A moment bootstrap for the Hubbard model with correlated hopping on the chain at n = 1

Spin-½ electrons move on an infinite one-dimensional lattice. The bonds are j–(j+1). Each site has two bonds.

  H = Σ_bonds [−t T_ij + κ(X_ij + X_ji)] + Σ_sites U d_i,

with T_ij = Σ_σ (c†_iσ c_jσ + h.c.), n_i = n_i↑ + n_i↓, d_i = n_i↑ n_i↓ and X_ij = Σ_σ (c†_iσ c_jσ + h.c.) n_i,−σ. Here t = 1, κ = 0.2 and U = 4. There is n = 1 electron per site, and e is the ground-state energy per site. Which families of operators raise the lower bound on e most?

Bounds on e are rounded outwards (lower ones down, upper ones up). Gaps and percentages come from the rounded bounds.

For any operators O_a, the matrix ⟨O_a† O_b⟩ is positive semidefinite. The expectation values (moments) of a ground state averaged over the symmetries of H obey this. So the least energy of all symmetric moments that do, and that have the given density, is a lower bound, which a sum of squares certifies. The equation of motion
  [c_1↑, H] = −[c_0↑ + c_2↑] + 0.2 n_0↓ c_0↑ + 4 n_1↓ c_1↑ + 0.2 n_2↓ c_2↑ + 0.2 [c†_0↓ + c†_2↓] c_1↓ c_1↑ + 0.1 n_1 [c_0↑ + c_2↑] − 0.2(S_1·σ [c_0 + c_2])↑
suggests which O to try, with S_i the spin at i and σ the Pauli matrices.

Positive density matrices on single bonds, kept throughout, give e ≥ −0.88680. At that optimum the amplitudes g = ⟨c†_i↑ c_j↑⟩ around a site have Σg² = 2 × 0.424² ≈ 0.360, above Pauli's limit ⟨n↑⟩(1 − ⟨n↑⟩) = 0.500 × 0.500 ≈ 0.250. Operators are taken from windows: those of radius 0 to 8, counted in bonds, around the sites 0 1 hold 2, 4, 6, 8, …, 16 and 18 sites. Taking as O every c_i and c†_i in the largest window gives −0.79228. That optimum has Σg² = 2 × 0.320² ≈ 0.205. The site is empty, spin up, spin down or doubly occupied with probabilities 0.0579, 0.4421, 0.4421 and 0.0579, for which Cauchy–Schwarz allows 0.4421(√0.0579 + √0.0579)² ≈ 0.102, so no state has these moments. Adding b_iσ = (2n_i,−σ − 1)c_iσ gives −0.48610. With windows of radius 0, 1, 2, 3, 5 and 8 this bound is −0.88680, −0.51031, −0.48914, −0.48672, −0.48616 and −0.48610.

Upper bounds come from trial states. Uncorrelated sites, filled at random so as to minimize just the on-site terms, have energy 0. A Hartree–Fock state in a doubled cell (local spins up to 0.42, hardly any net spin) gives e ≤ −0.30726. Matrix-product states of bond dimension 16, 40 and 100 give e ≤ −0.38832, −0.38917 and −0.38925. A gap is the distance from a lower bound to −0.38925, relative to the energy 0.38925 gained over the uncorrelated sites.

Each round now tries every remaining family and keeps the best. One-site operators fill the window of radius 7, and the others that of radius 6, which has 13 bonds. Here a pair i, j is a bond; l is two bonds from i; ñ_i = n_i − 1. Adjoints and all spin components are included. The 4-site ρ is the density matrix of the sites 0 1 2 3. A ground state also has ⟨[H, O]⟩ = 0, which is tried for number-conserving O of low degree whose equation needs no new moments. Each entry is the rise of the rounded lower bound, in percent of the distance 0.09685 from −0.48610 to the upper bound, and 0 stands for anything under 0.05.
family | new moments at first | round 1 | round 2 | round 3 | round 4 | round 5 | round 6
{n_i, n_i², S_i, c†_i c_j} | 142 | 4.6 | 3.9 | 0.9 | 0 | 0 | 0
{c_i c_i, c_i c_j} | 51 | 0 | 0 | 0.1 | 0 | 0 | 0
ñ_i c_j | 93 | 20.4 | 1.5 | 0.8 | 2.0 | 1.1 | 2.1
S_i c_j | 126 | 61.5 | 9.8 | kept | kept | kept | kept
c†_i c_j c_j | 93 | 9.6 | 2.6 | 0.8 | 3.0 | 1.4 | kept
S_i S_j | 35 | 0 | 0 | 0 | 0 | 0 | 0
S_i b_j | 126 | 40.2 | 6.6 | 4.5 | kept | kept | kept
ñ_i b_j | 93 | 13.2 | 0.9 | 0.3 | 2.3 | 0.8 | 0.3
c†_i c_l | 46 | 0 | 0 | 0 | 0 | 0 | 0
c_i c_l | 24 | 0 | 0 | 0 | 0 | 0 | 0
S_i c_l | 120 | 25.9 | 5.5 | 1.8 | 5.7 | kept | kept
4-site ρ | 456 | 63.3 | kept | kept | kept | kept | kept
⟨[H, O]⟩ = 0 | 0 | no equations | 0.2 | 0 | 0.2 | 0 | 0
Once S_i b_j is in, the gain from S_i c_l grows from 1.8% to 5.7%. Once S_i b_j is in, the gain from c†_i c_j c_j grows from 0.8% to 3.0%. Most of what S_i c_j offered in round 1 is also supplied by 4-site ρ. Most of what S_i b_j offered in round 1 is also supplied by 4-site ρ.

In the ladder each row adds to those above it. The last columns are some uncertified means at one optimum. Sums and limits use their unrounded values.
added | moments | largest matrix | seconds for this solve alone | lower bound | gap | d_i | T_ij | X_ij | S_i·S_j | Σg² | its Cauchy–Schwarz limit
bonds only | 10 | 4 | <0.1 | −0.88680 | 128% | 0.118 | 1.696 | 0.848 | −0.574 | 0.360 | 0.180
c_i | 26 | 18 | <0.1 | −0.79228 | 104% | 0.058 | 1.280 | 0.640 | −0.663 | 0.205 | 0.102
b_i | 58 | 36 | <0.1 | −0.48610 | 25% | 0.076 | 0.964 | 0.439 | −0.544 | 0.116 | 0.128
4-site ρ | 514 | 36 | 0.7 | −0.42476 | 9.1% | 0.079 | 0.927 | 0.463 | −0.398 | 0.107 | 0.133
S_i c_j | 622 | 62 | 1 | −0.41527 | 6.7% | 0.079 | 0.915 | 0.457 | −0.379 | 0.105 | 0.133
S_i b_j | 810 | 88 | 2 | −0.41093 | 5.6% | 0.080 | 0.913 | 0.456 | −0.373 | 0.104 | 0.134
S_i c_l | 1076 | 112 | 4 | −0.40541 | 4.2% | 0.078 | 0.896 | 0.447 | −0.373 | 0.100 | 0.131
c†_i c_j c_j | 1274 | 138 | 5 | −0.40407 | 3.8% | 0.077 | 0.892 | 0.446 | −0.373 | 0.100 | 0.131
ñ_i c_j | 1512 | 164 | 7 | −0.40207 | 3.3% | 0.076 | 0.884 | 0.442 | −0.370 | 0.098 | 0.129
all the others at once | 2204 | 190 | 12 | −0.39730 | 2.1% | 0.078 | 0.884 | 0.442 | −0.354 | 0.098 | 0.131
A spin with two neighbours has Σ_j S_i·S_j ≥ −1. In the row 'b_i', a site holds a spin with probability 0.849, which allows −0.849, yet the sum is −1.089. The later rows respect this to 0.01.

From the bound −0.40207 after round 6, leaving out S_i c_j costs 0.00679; S_i b_j costs 0.00564; c_i costs 0.00454; 4-site ρ costs 0.00449; b_i costs 0.00364; c†_i c_j c_j costs 0.00230; ñ_i c_j costs 0.00200; S_i c_l costs 0.00183.

The gap 0.00805 of the best bound splits among the terms of H by the difference of their uncertified means:
term | coefficient per site | mean in the bound | in the best trial state | part of the gap
d_i | 4 | 0.0776 | 0.0757 | −0.0076
T_ij | −1 | 0.8845 | 0.8648 | 0.0197
X_ij | 0.4 | 0.4419 | 0.4320 | −0.0040

Result: −0.39730 ≤ e ≤ −0.38925, a gap of 2.1%. The best mean-field energy found, −0.30726, is too high by 0.08199 to 0.09004.